Is there a gap in a chain of 3 species with biased exchange?

Each site of an infinite chain has the states |0⟩, |1⟩, |2⟩, and H = Σhᵢ, where hᵢ acts on 2 consecutive sites as 3P₁ + 2P₂ + (1/2)P₃, with orthogonal projectors on
P₁: 2|01⟩ − 3|10⟩
P₂: |02⟩ − 2|20⟩
P₃: |11⟩
Bound Δ, the infimum of the positive spectrum over all finite defects and domain walls between zero-energy states.

All bounds are rounded outwards (lower ones down, upper ones up). The percentage width comes from the printed bounds.

The moves conserve the counts N(1) and N(2). Up to period 3, the repeating patterns on which no term acts are 0, 2, 12 and 122.

Upper bounds. H maps a finite defect in such patterns only to other shapes and positions of it, and any positive level among these is at least Δ (z is the Bloch phase per step, tried at ±1). A search of hundreds of defects for low levels gave these examples:
- …000 2 000… only hops, in steps of 1. On it 5H = 10 − 4z − 4z⁻¹. At z = 1 this is 2/5.
- …1212 0 1212… and …2121 0 2121… form a closed class, which travels in steps of 2. On it 65H = [[164,−52−90z⁻¹], [−52−90z,161]]. At z = 1 the lowest level is (325 − √80665)/130 ≤ 0.3153.
- …000 1 000… only hops, in steps of 1. On it 13H = 39 − 18z − 18z⁻¹. At z = 1 this is 3/13.

On 3 sites, h₁+h₂ splits the strings on which it acts into connected classes:
001 010 100: [[12,−18,0], [−18,39,−18], [0,−18,27]]/13, eigenvalues 0, 21/13, 57/13
002 020 200 (and 1 more with this spectrum): [[2,−4,0], [−4,10,−4], [0,−4,8]]/5, eigenvalues 0, 6/5, 14/5
011 101 110: [[37,−36,0], [−36,78,−36], [0,−36,67]]/26, characteristic polynomial 676x³ − 4732x² + 7999x − 2253, eigenvalues 0.351, 2.08, 4.57
012 102 120: [[60,−90,0], [−90,161,−52], [0,−52,104]]/65, characteristic polynomial x(65x² − 325x + 336), eigenvalues 0, 1.46, 3.54
021 201 210: [[26,−52,0], [−52,164,−90], [0,−90,135]]/65, characteristic polynomial x(65x² − 325x + 294), eigenvalues 0, 1.19, 3.81
111: 1
112 (and 1 more with this spectrum): 1/2

A short certificate, checked exactly, is M = {h₁,h₂} + ΣᵢΣ_P aᵢ(P) g(P) Pᵢ ≥ 0, where h = Σg(P) P:
projector | g | a₁, a₂ | g − Σa
P₁ | 3 | 41/26, 648/533 | 17/82
P₂ | 2 | 5/4, 89/164 | 17/82
P₃ | 1/2 | 0, 12/41 | 17/82
The anticommutators have total weight 1 at distance 1, as in H², and farther terms commute and have products ≥ 0. So the translates of M add up to at most H² − (17/82)H, and Δ ≥ 17/82. On each class of connected states on which a term acts, M is
001 010 100: eigenvalues 0 (×2), 12.2
002 020 200 (and 1 more with this spectrum): [[445,−1546,1312], [−1546,5429,−4674], [1312,−4674,4100]]/2050, eigenvalues 0, 0.0266, 4.84
011 101 110: eigenvalues 0, 1.58, 13.8
012 102 120: characteristic polynomial x(13325x² − 99640x + 1722), eigenvalues 0, 0.0173, 7.46
021 201 210: eigenvalues 0, 0.0213, 9.08
111: 53/82
112: 0
211: 6/41

Lower bounds. Let εₘ be the least nonzero level of m consecutive terms with open ends. Terms more than 1 apart commute, so their products are ≥ 0, and ‖h‖ ≤ 3. Squaring the block and adding its translates, as Knabe did, then gives Δ ≥ (mεₘ − 3)/(m − 1), which no length below makes positive. More flexibly, a semidefinite program makes Σᵢⱼhᵢhⱼ/(m − |i − j|) − γΣhᵢ/m + Y⊗1 − 1⊗Y ≥ 0 on the block, where Y acts on the excited states of m − 1 terms, within each class of strings that they connect. Over all translates Y cancels and only distant products are missing, so H² ≥ γH and Δ ≥ γ.
m | largest matrix | εₘ ≥ | in the class of | unknowns in Y | γ | seconds
2 | 3 | 0.3508 | 011 | 3 | 0.207 | 0.03
3 | 6 | 0.2880 | 0011 | 24 | 0.207 | 0.06
4 | 10 | 0.2566 | 00011 | 146 | 0.207 | 0.2
5 | 20 | 0.2391 | 000011 | 819 | 0.207 | 0.6
6 | 35 | 0.2286 | 0000011 | – | not run | 0.1
7 | 70 | 0.2220 | 00000011 | – | not run | 0.3

What mattered at m = 5. Each version of that inequality is limited by a worst block state (uncertified), whose products at distance 0, 1, … add up to about the best γ, in units of its energy. With Y = 0 it has 5, 16, 25, 27, 27% of its energy on successive terms, whereas Y forces equal shares.
version | % of its energy in the leading parts of h | products by distance | γ
Y = 0 | P₁: 51, P₃: 49 | 1.783, −1.819, 0.002, 0.0003, ≈0 | none
no products beyond distance 1 | P₃: 55, P₁: 45 | 1.619, −1.412 | 0.207
full | P₃: 55, P₁: 45 | 1.619, −1.412, ≈0, ≈0, ≈0 | 0.207

So 17/82 ≤ Δ ≤ 3/13, a width of 10% of the upper bound.